Magnetization curves of an Ising model on the rectangular lattice, with J₁, J₂, J₄ and J₅

The infinite rectangular lattice consists of the integer points (x, y), with metric R² = x² + 2y². Each site has a spin σ = ±1, and H = Σ J σᵢσⱼ, counting each pair once, with couplings labelled by symmetry class.

class | R² | example | pairs per site
1 | 1 | (0,0) to (1,0) | 1
2 | 2 | (0,0) to (0,1) | 1
4 | 4 | (0,0) to (2,0) | 1
5 | 6 | (0,0) to (2,1) | 2

Bound the least energy per site E₀ at each magnetization M from 0 to 1, for (J₁, J₂, J₄, J₅) = (4, −1, 1, 1), (6, 3, 3, 1), (8, 4, 2, 3), (20, 3, 1, −1), (5, 4, −1, −1) and (12, 1, 6, 2).

With spatial averages M = ⟨σ⟩ and C = ⟨σᵢσⱼ⟩, the energy per site is E = J₁C₁ + J₂C₂ + J₄C₄ + 2J₅C₅. An inequality that holds in every state of a small cluster can be averaged over all the cluster's symmetry images. That makes it a linear constraint on these moments in any configuration, periodic or not. Below, a, b, c, … are the values on a cluster's sites, in order, and brackets give the classes of their pairs. Coexisting domains of two structures attain the chord between their points (M, E). Kanamori's method proves a chord to be E₀ by writing E minus the chord as a sum of nonnegative terms.

For (4, −1, 1, 1), E = 4C₁ − C₂ + C₄ + 2C₅. A search of periodic cells suggests these structures, with moments (M, C₁, C₂, C₄, C₅):
I: σ = −1 only where x + y ≡ 0 mod 2 (2-site cell); (0, −1, −1, 1, −1); E = −4
II: σ = −1 only where x ≡ 0 mod 3 (3-site cell); (1/3, −1/3, 1, −1/3, −1/3); E = −10/3
III: σ = +1 everywhere; (1, 1, 1, 1, 1); E = 6

On the pair a (0,0), b (2,1) [in class 5], L₁ = ⟨(1−a)(1−b)⟩ = 1 − 2M + C₅ ≥ 0.
On the right triangle a (0,0), b (2,0), c (0,1) [ac in class 2; ab in 4; bc in 5], ⟨(b+c−a)²⟩ = 3 − 2C₂ − 2C₄ + 2C₅ ≥ 1, as the sum is odd, so L₂ = 1 − C₂ − C₄ + C₅ ≥ 0.
On (0,0), (1,0), (2,0) [ab, bc in 1; ac in 4], (a+b+c)² ≥ 1 gives L₃ = 1 + 2C₁ + C₄ ≥ 0.
Chord I–II is exact, as E − (2M − 4) = L₁ + L₂ + 2L₃ ≥ 0.
On (0,0), (2,0) [in class 4], L₄ = ⟨(1−a)(1−b)⟩ = 1 − 2M + C₄ ≥ 0.
On (0,0), (1,0) [in class 1], L₅ = ⟨(1−a)(1−b)⟩ = 1 − 2M + C₁ ≥ 0.
Chord II–III is exact, as E − (14M − 8) = 2L₁ + L₄ + 4L₅ + (1 − C₂) ≥ 0.

So in a field, with energy E − hM, M = 0 for 0 < h < 2, M = 1/3 for 2 < h < 14 and M = 1 for h > 14. A linear program at fixed M also bounds E₀, starting from the range that the one-site moment leaves each term alone (Fréchet's inequalities). The table gives its bound at the M of I and II as larger clusters are admitted, and the worst gap there, relative to the 4 by which I beats a random arrangement with the same M, which has E = 0.

M | 0 | 1/3 | gap
each term alone (Fréchet) | −8 | −10/3 | 100%
plus L on ≤ 3 sites | −4 | −10/3 | 0

For (6, 3, 3, 1), E = 6C₁ + 3C₂ + 3C₄ + 2C₅. The candidates are:
I: M = 0, E = −8
IV: σ = −1 only where x − y ≡ 0 mod 3 (3-site cell); (1/3, −1/3, −1/3, −1/3, 1/3); E = −10/3
V: σ = −1 only where x − y ≡ 0 mod 4 (4-site cell); (1/2, 0, 0, 0, 0); E = 0
III: M = 1, E = 14

On (0,0), (0,1) [in class 2], L₆ = ⟨(1−a)(1−b)⟩ = 1 − 2M + C₂ ≥ 0.
On the rectangle a (0,0), b (2,0), c (0,1), d (2,1) [ac, bd in 2; ab, cd in 4; ad, bc in 5], ⟨(a+b+c+d−1)²⟩ = 5 − 8M + 4C₂ + 4C₄ + 4C₅ ≥ 1, so L₇ = 1 − 2M + C₂ + C₄ + C₅ ≥ 0.
Chord I–IV is exact, as E − (14M − 8) = L₃ + 4L₅ + L₆ + 2L₇ ≥ 0.
Chord IV–V is exact, as E − (20M − 10) = L₄ + 6L₅ + L₆ + 2L₇ ≥ 0.
Chord V–III is exact, as E − (28M − 14) = 2L₁ + 3L₄ + 6L₅ + 3L₆ ≥ 0.
So M = 0 for 0 < h < 14, M = 1/3 for 14 < h < 20, M = 1/2 for 20 < h < 28 and M = 1 for h > 28. At M = 0 the linear program's bound, with Fréchet's inequalities always kept, drops from −8 to −10 without L₃. No other single L matters there.

For (8, 4, 2, 3), E = 8C₁ + 4C₂ + 2C₄ + 6C₅. The candidates are:
I: M = 0, E = −16
V: M = 1/2, E = 0
III: M = 1, E = 20

Chord I–V is exact, as E − (32M − 16) = 4L₁ + 8L₅ + 2L₆ + 2L₇ ≥ 0.
Chord V–III is exact, as E − (40M − 20) = 6L₁ + 2L₄ + 8L₅ + 4L₆ ≥ 0.
So M = 0 for 0 < h < 32, M = 1/2 for 32 < h < 40 and M = 1 for h > 40.

For (20, 3, 1, −1), E = 20C₁ + 3C₂ + C₄ − 2C₅. The candidates are:
I: M = 0, E = −20
IV: M = 1/3, E = −26/3
VI: σ = −1 only where x + 2y ≡ 0 mod 4 (4-site cell); (1/2, 0, 0, 0, 1); E = −2
III: M = 1, E = 22

On a (0,0), b (1,0), c (2,0), d (0,1), e (1,1), add these lines, whose means follow the arrows:
  −(a + b + d + e) → −4M
  2de + ab + bc → 4C₁
  ad + be → 2C₂
  −2cd → −2C₅
  ae − ce → 0, in a further class 3, with R² = 3
Over 2⁵ states the least sum is −4, so L₈ = 2 − 2M + 2C₁ + C₂ − C₅ ≥ 0.
Chord I–IV is exact, as E − (34M − 20) = (1/2)L₃ + 14L₅ + (1/2)L₇ + (5/2)L₈ ≥ 0.
Chord IV–VI is exact, as E − (40M − 22) = L₄ + 16L₅ + L₆ + 2L₈ ≥ 0.
Chord VI–III is exact, as E − (48M − 26) = L₄ + 20L₅ + 3L₆ + 2(1 − C₅) ≥ 0.
So M = 0 for 0 < h < 34, M = 1/3 for 34 < h < 40, M = 1/2 for 40 < h < 48 and M = 1 for h > 48. At M = 0 the linear program's bound drops from −20 to −21 without L₃ and −24 without L₈. No other single L matters there.

For (5, 4, −1, −1), E = 5C₁ + 4C₂ − C₄ − 2C₅. The candidates are:
I: M = 0, E = −8
VI: M = 1/2, E = −2
III: M = 1, E = 6

On the sites of L₂, (a−b+c)² ≥ 1 gives L₉ = 1 + C₂ − C₄ − C₅ ≥ 0.
Chord I–VI is exact, as E − (12M − 8) = 3L₅ + 2L₆ + L₈ + L₉ ≥ 0.
Chord VI–III is exact, as E − (16M − 10) = 5L₅ + 3L₆ + L₉ + (1 − C₅) ≥ 0.
So M = 0 for 0 < h < 12, M = 1/2 for 12 < h < 16 and M = 1 for h > 16.

For (12, 1, 6, 2), E = 12C₁ + C₂ + 6C₄ + 4C₅. The candidates are:
I: M = 0, E = −11
II: M = 1/3, E = −19/3
V: M = 1/2, E = 0
III: M = 1, E = 23

On a (−1,0), b (0,0), c (1,0), d (2,0), e (0,1), add:
  −(a + e) − 2(b + c + d) → −8M
  2(bc + cd) + ab → 5C₁
  be → C₂
  2bd + ac → 3C₄
  2de → 2C₅
  ce − ae → 0, in class 3
Over 2⁵ states the least sum is −5, so L₁₀ = 5 − 8M + 5C₁ + C₂ + 3C₄ + 2C₅ ≥ 0.
Chord I–II is exact, as E − (14M − 11) = 2L₁ + 3L₃ + L₅ + L₁₀ ≥ 0.
On a (−1,0), b (0,0), c (1,0), d (2,0), e (0,1), f (2,1), add:
  −(a + e) − 2(b + c + d + f) → −10M
  ab + bc + cd → 3C₁
  df → C₂
  ac + bd + ef → 3C₄
  bf + de → 2C₅
  cf − ae → 0, in class 3
Over 2⁶ states the least sum is −5, so L₁₁ = 5 − 10M + 3C₁ + C₂ + 3C₄ + 2C₅ ≥ 0.
Chord II–V is exact, as E − (38M − 19) = 2L₁ + 3L₄ + 9L₅ + L₁₁ ≥ 0.
Chord V–III is exact, as E − (46M − 23) = 4L₁ + 6L₄ + 12L₅ + L₆ ≥ 0.
So M = 0 for 0 < h < 14, M = 1/3 for 14 < h < 38, M = 1/2 for 38 < h < 46 and M = 1 for h > 46. At M = 0 the linear program's bound drops from −11 to −13 without L₃. No other single L matters there.

The searches whose results were kept took 0.2 s, with candidate clusters and inequalities already listed.